Sobolev's inequality for an ellipsoidal well

A particle in three dimensions has H = −∇² − λv (ħ²/2m = 1), with v = e^(−s) and s² = 3x² + xy + 2y² + z². Enclose the coupling λ* above which it binds.

Bounds are rounded outwards (lower ones down, upper ones up). Their gap and ratio come from the rounded numbers as printed.

Sobolev's inequality ∫|∇ψ|² ≥ 3(π/2)^(4/3)‖ψ‖₆² and Hölder's exclude binding while λ(∫v^(3/2))^(2/3) ≤ 3(π/2)^(4/3). The form s² has the matrix [[3, 1/2, 0], [1/2, 2, 0], [0, 0, 1]], with determinant 23/4 and trace 6. As ∫s²v^(3/2) ds = 16/27, ∫v^(3/2) = 4π·(16/27)/√(23/4) = 128√23·π/621, and λ* ≥ 3(16767π²/262144)^(1/3) > 2.57.

For a trial function f(s), cut off far out, |∇s|² averages to a third of the trace. Here f = (1 − e^(−2s/3))/s has ∫s²f′² ds = 1/3 and ∫s²vf² ds = 8/35, so λ* ≤ 2·(1/3)/(8/35) = 35/12 < 2.92.

So 2.57 ≤ λ* ≤ 2.92, a gap of 12% of the upper bound. The bounds' ratio is 1.14, of which a factor 1.12 is the arithmetic over the geometric mean of the matrix's eigenvalues.